The curvature of the energy in N for atoms coupled to cavities on a star with three arms

The bonds ⟨ij⟩ are 1–2, 1–3, 1–4. N bosonic excitations hop by −Σ t(bᵢ†bⱼ + bⱼ†bᵢ). On sites 2, 3 and 4 a two-level atom holds at most one, at energy δ, and elsewhere a cavity holds any number, at energy 0. With E(N) the lowest eigenvalue, is G = E(N + 1) + E(N − 1) − 2E(N) positive?
  (a) N = 5; t = 1; δ = −1
  (b) N = 5; t = 1; δ = −6

Bounds are rounded outwards (lower ones down, upper ones up). Percentages come from the rounded numbers as printed.

(a) Take N = 4. Use the symmetric wavefunction ψ of the N positions, labelled by the sites' occupations. A hop from a site with n bosons then carries a factor n. No off-diagonal element is positive, so by Perron–Frobenius some ground state is nonnegative and has every symmetry. Up to the site permutations (2 3 4) and (2 3), the amplitudes (with their weights) are ψ₁ on 4000 (1), ψ₂ on 3100 (12), ψ₃ on 2110 (36), ψ₄ on 1111 (24). The weight w counts the configurations that share an amplitude, times N!/Π nᵢ!. H is symmetric for the squared norm Σ wψ², and ⟨H⟩ = Σ wψ(Hψ)/Σ wψ². On the amplitudes, H acts as
  (Hψ)₁ = −12ψ₂
  (Hψ)₂ = −ψ₁ − ψ₂ − 6ψ₃
  (Hψ)₃ = −2ψ₂ − 2ψ₃ − 2ψ₄
  (Hψ)₄ = −3ψ₃ − 3ψ₄
For any positive ψ, the lowest level is a weighted average of the entry-by-entry ratios Hψ/ψ, as the overlap of ψ with that nonnegative ground state shows. So the least ratio is a lower bound (Barta), while ⟨H⟩ is an upper bound. ψ = (31, 17, 11, 9) gives Hψ = (−204, −114, −74, −60), with ratios of about −6.58, −6.71, −6.73, −6.67. The least gives E(4) ≥ −74/11 ≥ −6.7273, and ⟨H⟩ = (−6324 − 23256 − 29304 − 12960)/(961 + 3468 + 4356 + 1944) ≤ −6.6962.

Take N = 5. The amplitudes (with their weights) are ψ₁ on 5000 (1), ψ₂ on 4100 (15), ψ₃ on 3110 (60), ψ₄ on 2111 (60). Now
  (Hψ)₁ = −15ψ₂
  (Hψ)₂ = −ψ₁ − ψ₂ − 8ψ₃
  (Hψ)₃ = −2ψ₂ − 2ψ₃ − 3ψ₄
  (Hψ)₄ = −3ψ₃ − 3ψ₄
ψ = (32, 16, 9, 6) gives Hψ = (−240, −120, −68, −45), with ratios of about −7.5, −7.5, −7.56, −7.5. The least gives E(5) ≥ −68/9 ≥ −7.5556, and ⟨H⟩ = (−7680 − 28800 − 36720 − 16200)/(1024 + 3840 + 4860 + 2160) ≤ −7.5227.

Take N = 6. The amplitudes (with their weights) are ψ₁ on 6000 (1), ψ₂ on 5100 (18), ψ₃ on 4110 (90), ψ₄ on 3111 (120). Now
  (Hψ)₁ = −18ψ₂
  (Hψ)₂ = −ψ₁ − ψ₂ − 10ψ₃
  (Hψ)₃ = −2ψ₂ − 2ψ₃ − 4ψ₄
  (Hψ)₄ = −3ψ₃ − 3ψ₄
ψ = (31, 14, 7, 4) gives Hψ = (−252, −115, −58, −33), with ratios of about −8.13, −8.21, −8.29, −8.25. The least gives E(6) ≥ −58/7 ≥ −8.2858, and ⟨H⟩ = (−7812 − 28980 − 36540 − 15840)/(961 + 3528 + 4410 + 1920) ≤ −8.2421.

Hence G ≥ −8.2858 − 6.7273 − 2·(−7.5227) = 0.0323 and G ≤ −8.2421 − 6.6962 − 2·(−7.5556) = 0.1729, a range of 131% of the uncertified numerical value 0.107. So G > 0, and at any chemical potential μ strictly between −0.7954 and −0.7631, E − μN is lower at N = 5 than at 4 or 6.

(b) Take N = 4. Up to the site permutations (2 3 4) and (2 3), the amplitudes (with their weights) are ψ₁ on 4000 (1), ψ₂ on 3100 (12), ψ₃ on 2110 (36), ψ₄ on 1111 (24). Now
  (Hψ)₁ = −12ψ₂
  (Hψ)₂ = −ψ₁ − 6ψ₂ − 6ψ₃
  (Hψ)₃ = −2ψ₂ − 12ψ₃ − 2ψ₄
  (Hψ)₄ = −3ψ₃ − 18ψ₄
ψ = (1, 1, 2, 6) gives Hψ = (−12, −19, −38, −114), with ratios −12, −19, −19, −19. The least gives E(4) ≥ −19, and ⟨H⟩ = (−12 − 228 − 2736 − 16416)/(1 + 12 + 144 + 864) ≤ −18.9931.

Take N = 5. The amplitudes (with their weights) are ψ₁ on 5000 (1), ψ₂ on 4100 (15), ψ₃ on 3110 (60), ψ₄ on 2111 (60). Now
  (Hψ)₁ = −15ψ₂
  (Hψ)₂ = −ψ₁ − 6ψ₂ − 8ψ₃
  (Hψ)₃ = −2ψ₂ − 12ψ₃ − 3ψ₄
  (Hψ)₄ = −3ψ₃ − 18ψ₄
ψ = (9, 11, 17, 35) gives Hψ = (−165, −211, −331, −681), with ratios of about −18.33, −19.18, −19.47, −19.46. The least gives E(5) ≥ −331/17 ≥ −19.4706, and ⟨H⟩ = (−1485 − 34815 − 337620 − 1430100)/(81 + 1815 + 17340 + 73500) ≤ −19.4532.

Take N = 6. The amplitudes (with their weights) are ψ₁ on 6000 (1), ψ₂ on 5100 (18), ψ₃ on 4110 (90), ψ₄ on 3111 (120). Now
  (Hψ)₁ = −18ψ₂
  (Hψ)₂ = −ψ₁ − 6ψ₂ − 10ψ₃
  (Hψ)₃ = −2ψ₂ − 12ψ₃ − 4ψ₄
  (Hψ)₄ = −3ψ₃ − 18ψ₄
ψ = (14, 15, 19, 30) gives Hψ = (−270, −294, −378, −597), with ratios of about −19.29, −19.6, −19.89, −19.9. The least gives E(6) ≥ −199/10 = −19.9, and ⟨H⟩ = (−3780 − 79380 − 646380 − 2149200)/(196 + 4050 + 32490 + 108000) ≤ −19.8895.

Hence G ≥ −19.9 − 19 − 2·(−19.4532) = 0.0064 and G ≤ −19.8895 − 18.9931 − 2·(−19.4706) = 0.0586, a range of 245% of the numerical value 0.0213. So G > 0, and at any chemical potential μ strictly between −0.4532 and −0.4468, E − μN is lower at N = 5 than at 4 or 6.